Adsorbed layer on the square lattice, with V₁, V₂, V₃, V₄ and V₅

The infinite square lattice consists of the integer points (x, y), with metric R² = x² + y². Each site has an occupation n = 0 or 1, and H = Σ V nᵢnⱼ, counting each pair once, with couplings labelled by symmetry class. The particles model adatoms on the hollow sites of an fcc(100) face, ignoring any lower symmetry of the substrate.

class | R² | example | pairs per site
1 | 1 | (0,0) to (1,0) | 2
2 | 2 | (0,0) to (1,1) | 2
3 | 4 | (0,0) to (2,0) | 2
4 | 5 | (0,0) to (2,1) | 4
5 | 8 | (0,0) to (2,2) | 2

Bound the least energy per site E₀ at each coverage θ from 0 to 1/2, for (V₁, V₂, V₃, V₄, V₅) = (12, 6, −1, 2, 1), (10, 3, 11, 5, −3) and (3, 2, 1, −1, 1).

With spatial averages θ = ⟨n⟩ and P = ⟨nᵢnⱼ⟩, the energy per site is E = 2V₁P₁ + 2V₂P₂ + 2V₃P₃ + 4V₄P₄ + 2V₅P₅. An inequality that holds in every state of a small cluster can be averaged over all the cluster's symmetry images. That makes it a linear constraint on these moments in any configuration, periodic or not. Below, a, b, c, … are the values on a cluster's sites, in order, and brackets give the classes of their pairs. Coexisting domains of two structures attain the chord between their points (θ, E). Kanamori's method proves a chord to be E₀ by writing E minus the chord as a sum of nonnegative terms.

For (12, 6, −1, 2, 1), E = 24P₁ + 12P₂ − 2P₃ + 8P₄ + 2P₅. A search of periodic cells suggests these structures, with moments (θ, P₁, P₂, P₃, P₄, P₅):
I: the empty lattice; (0, 0, 0, 0, 0, 0); E = 0
II: particles only where 3x + y ≡ 0 mod 6 (6-site cell); (1/6, 0, 0, 1/12, 0, 0); E = −1/6
III: particles only at (0,0), with periods (2,0), (0,2) (4-site 2×2 cell); (1/4, 0, 0, 1/4, 0, 1/4); E = 0
IV: particles only where 3x + y ≡ 0, 2 mod 6 (6-site cell); (1/3, 0, 1/6, 1/4, 0, 1/6); E = 11/6
V: particles only where x + y ≡ 0 mod 2 (2-site √2×√2 cell); (1/2, 0, 1/2, 1/2, 0, 1/2); E = 6

On the right triangle a (0,0), b (2,0), c (0,2) [ab, ac in class 3; bc in 5], the integer N = b+c−a has ⟨N⟩ = θ and ⟨N²⟩ = 3θ − 4P₃ + 2P₅, so N(N−1) ≥ 0 gives L₁ = θ − 2P₃ + P₅ ≥ 0.
Chord I–II is exact, as E + θ = L₁ + 24P₁ + 12P₂ + 8P₄ + P₅ ≥ 0.
On the 7-site cluster a (0,0), b (1,0), c (0,1), d (1,1), e (2,1), f (1,2), g (2,2) [ab, ac, bd, cd, de, df, eg, fg in 1; ad, bc, be, cf, dg, ef in 2; bf, ce in 3; ae, af, bg, cg in 4; ag in 5], N = a+b+c+d+e+f+g has ⟨N⟩ = 7θ and ⟨N²⟩ = 7θ + 16P₁ + 12P₂ + 4P₃ + 8P₄ + 2P₅, so (N−1)(N−2) ≥ 0 gives L₂ = 1 − 7θ + 8P₁ + 6P₂ + 2P₃ + 4P₄ + P₅ ≥ 0.
Chord II–III is exact, as E − (2θ − 1/2) = (3/2)L₁ + (1/2)L₂ + 20P₁ + 9P₂ + 6P₄ ≥ 0.
On the square a (0,0), b (1,0), c (0,1), d (1,1) [ab, ac, bd, cd in 1; ad, bc in 2], N = a+b+c+d has ⟨N⟩ = 4θ and ⟨N²⟩ = 4θ + 8P₁ + 4P₂, so (N−1)(N−2) ≥ 0 gives L₃ = 1 − 4θ + 4P₁ + 2P₂ ≥ 0.
On a (1,0), b (2,0), c (0,1), d (1,1), e (0,2) [ab, ad, cd, ce in 1; ac, bd, de in 2; ae, bc in 4; be in 5], N = a+b+c+d+e has ⟨N⟩ = 5θ and ⟨N²⟩ = 5θ + 8P₁ + 6P₂ + 4P₄ + 2P₅, so (N−1)(N−2) ≥ 0 gives L₄ = 1 − 5θ + 4P₁ + 3P₂ + 2P₄ + P₅ ≥ 0.
Chord III–IV is exact, as E − (22θ − 11/2) = L₁ + (9/2)L₃ + L₄ + 2P₁ + 6P₄ ≥ 0.
On a (0,0), b (1,0), c (0,1), d (2,2) [ab, ac in 1; bc in 2; bd, cd in 4; ad in 5], N = a+b+c+d has ⟨N⟩ = 4θ and ⟨N²⟩ = 4θ + 4P₁ + 2P₂ + 4P₄ + 2P₅, so (N−1)(N−2) ≥ 0 gives L₅ = 1 − 4θ + 2P₁ + P₂ + 2P₄ + P₅ ≥ 0.
Chord IV–V is exact, as E − (25θ − 13/2) = L₁ + (11/2)L₃ + L₅ + 6P₄ ≥ 0.

So at chemical potential μ the ground state has θ = 1/6 for −1 < μ < 2, θ = 1/4 for 2 < μ < 22 and θ = 1/3 for 22 < μ < 25. A linear program at fixed θ also bounds E₀, starting from the range that the one-site moment leaves each term alone (Fréchet's inequalities). The table gives its bound at the θ of II, III, IV and V as larger clusters are admitted, and the worst gap there, relative to the 5 by which V beats a random arrangement with the same θ, which has E = 11.

θ | 1/6 | 1/4 | 1/3 | 1/2 | gap
each term alone (Fréchet) | −1/3 | −1/2 | −2/3 | −1 | 140%
plus L on ≤ 3 sites | −1/6 | −1/4 | −1/3 | −1/2 | 130%
plus L on ≤ 4 sites | −1/6 | −1/4 | 11/6 | 6 | 5.0%
plus L on ≤ 5 sites | −1/6 | 0 | 11/6 | 6 | 0
plus L on ≤ 7 sites | −1/6 | 0 | 11/6 | 6 | 0

For (10, 3, 11, 5, −3), E = 20P₁ + 6P₂ + 22P₃ + 20P₄ − 6P₅. The candidates are:
I: θ = 0, E = 0
VI: particles only at (0,0), with periods (2,2), (2,−2) (8-site 2√2×2√2 cell); (1/8, 0, 0, 0, 0, 1/8); E = −3/4
VII: particles only where x − y ≡ 0 mod 4 (4-site cell); (1/4, 0, 1/8, 0, 0, 1/4); E = −3/4
VIII: particles only at (0,0), (1,2), (0,3), with periods (2,2), (2,−2) (8-site 2√2×2√2 cell); (3/8, 1/8, 1/8, 0, 1/8, 3/8); E = 7/2
IX: particles only where x − y ≡ 0, 1 mod 4 (4-site cell); (1/2, 1/4, 1/4, 0, 1/4, 1/2); E = 17/2

On (0,0), (2,2) [in class 5], L₆ = ⟨a(1−b)⟩ = θ − P₅ ≥ 0.
Chord I–VI is exact, as E + 6θ = 6L₆ + 20P₁ + 6P₂ + 22P₃ + 20P₄ ≥ 0.
On a (−1,0), b (0,0), c (1,0), d (2,0), e (−1,1), f (0,1), g (1,1), k (2,1), l (0,2) [ab, ae, bc, bf, cd, cg, dk, ef, fg, fl, gk in 1; af, be, bg, cf, ck, dg, el, gl in 2; ac, bd, bl, eg, fk in 3; ag, al, bk, ce, cl, df, kl in 4; dl in 5; ad, ek in a further class 6, with R² = 9; ak, de in a further class 7, with R² = 10], N = a+b+c−d+e+f+g+k+2l has ⟨N⟩ = 8θ and ⟨N²⟩ = 12θ + 16P₁ + 16P₂ + 8P₃ + 16P₄ − 4P₅, so (N−1)(N−2) ≥ 0 gives L₇ = 1 − 6θ + 8P₁ + 8P₂ + 4P₃ + 8P₄ − 2P₅ ≥ 0.
Chord VI–VII is exact, as E + 3/4 = (9/2)L₆ + (3/4)L₇ + 14P₁ + 19P₃ + 14P₄ ≥ 0.
On a (−1,0), b (0,0), c (1,0), d (0,2) [ab, bc in 1; ac, bd in 3; ad, cd in 4], N = a+b+c+d has ⟨N⟩ = 4θ and ⟨N²⟩ = 4θ + 4P₁ + 4P₃ + 4P₄, so (N−1)(N−2) ≥ 0 gives L₈ = 1 − 4θ + 2P₁ + 2P₃ + 2P₄ ≥ 0.
On the sites of L₇, N = a+b+c−d+e+f+g+k+2l has ⟨N⟩ = 8θ and ⟨N²⟩ = 12θ + 16P₁ + 16P₂ + 8P₃ + 16P₄ − 4P₅, so (N−2)(N−3) ≥ 0 gives L₉ = 3 − 14θ + 8P₁ + 8P₂ + 4P₃ + 8P₄ − 2P₅ ≥ 0.
Chord VII–VIII is exact, as E − (34θ − 37/4) = (9/2)L₆ + 7L₈ + (3/4)L₉ + 5P₃ ≥ 0.
On a (0,0), b (1,0), c (2,0), d (0,1), e (2,1), f (1,2) [ab, ad, bc, ce in 1; bd, be, df, ef in 2; ac, bf, de in 3; ae, af, cd, cf in 4], N = a+b+c+d+e+f has ⟨N⟩ = 6θ and ⟨N²⟩ = 6θ + 8P₁ + 8P₂ + 6P₃ + 8P₄, so (N−2)(N−3) ≥ 0 gives L₁₀ = 3 − 12θ + 4P₁ + 4P₂ + 3P₃ + 4P₄ ≥ 0.
Chord VIII–IX is exact, as E − (40θ − 23/2) = 6L₆ + 7L₈ + (3/2)L₁₀ + (7/2)P₃ ≥ 0.
So θ = 1/8 for −6 < μ < 0, θ = 1/4 for 0 < μ < 34 and θ = 3/8 for 34 < μ < 40. At θ = 1/2 the linear program's bound, with Fréchet's inequalities always kept, drops from 17/2 to 5 without L₈ and 31/4 without L₁₀. No other single L matters there.

For (3, 2, 1, −1, 1), E = 6P₁ + 4P₂ + 2P₃ − 4P₄ + 2P₅. The candidates are:
I: θ = 0, E = 0
X: particles only where 2x − y ≡ 0 mod 5 (5-site √5×√5 cell); (1/5, 0, 0, 0, 1/10, 0); E = −2/5
XI: particles only where 2x − y ≡ 0, 1, 5 mod 9 (9-site cell); (1/3, 1/18, 1/18, 1/9, 7/36, 0); E = 0
XII: particles only where 2x + y ≡ 0, 1 mod 4 (4-site cell); (1/2, 1/8, 1/4, 1/4, 3/8, 0); E = 3/4

On (0,0), (2,1), (1,2) [bc in 2; ab, ac in 4], (b+c−a)(b+c−a−1) ≥ 0 gives L₁₁ = θ + P₂ − 2P₄ ≥ 0.
Chord I–X is exact, as E + 2θ = 2L₁₁ + 6P₁ + 2P₂ + 2P₃ + 2P₅ ≥ 0.
On the centred square a (0,−1), b (−1,0), c (0,0), d (1,0), e (0,1) [ac, bc, cd, ce in 1; ab, ad, be, de in 2; ae, bd in 3], N = a+b+c+d+e has ⟨N⟩ = 5θ and ⟨N²⟩ = 5θ + 8P₁ + 8P₂ + 4P₃, so (N−1)(N−2) ≥ 0 gives L₁₂ = 1 − 5θ + 4P₁ + 4P₂ + 2P₃ ≥ 0.
On a (0,−1), b (1,−1), c (−1,0), d (0,0), e (1,0), f (2,0), g (0,1), k (1,1), add these lines, whose means follow the arrows:
  −(d + e) → −2θ
  ad + be + cd + de + dg + ef + ek → 7P₁
  ac + bf + cg + fk → 4P₂
  ag + bk → 2P₃
  −(af + ak + bc + bg + ck + fg) → −6P₄
Over 2⁸ states the least sum is −1, so L₁₃ = 1 − 2θ + 7P₁ + 4P₂ + 2P₃ − 6P₄ ≥ 0.
Chord X–XI is exact, as E − (3θ − 1) = (1/3)L₁₂ + (2/3)L₁₃ + 2P₅ ≥ 0.
On a (0,0), b (1,0), c (2,0), d (0,1), e (1,1), f (2,1), g (0,2), k (1,2), l (2,2), add:
  −e → −θ
  be + de + ef + ek → 4P₁
  bd + bf + dk + fk → 4P₂
  ac + ag + cl + gl → 4P₃
  −(af + ak + bg + bl + cd + ck + dl + fg) → −8P₄
  al + cg → 2P₅
Over 2⁹ states the least sum is −1, so L₁₄ = 1 − θ + 4P₁ + 4P₂ + 4P₃ − 8P₄ + 2P₅ ≥ 0.
Chord XI–XII is exact, as E − ((9/2)θ − 3/2) = L₃ + (1/2)L₁₄ + P₅ ≥ 0.
So θ = 1/5 for −2 < μ < 3 and θ = 1/3 for 3 < μ < 9/2. At θ = 1/2 the linear program's bound drops from 3/4 to 1/2 without L₃ and 16/31 without L₁₄. No other single L matters there.

The searches whose results were kept took 0.4 s, with candidate clusters and inequalities already listed.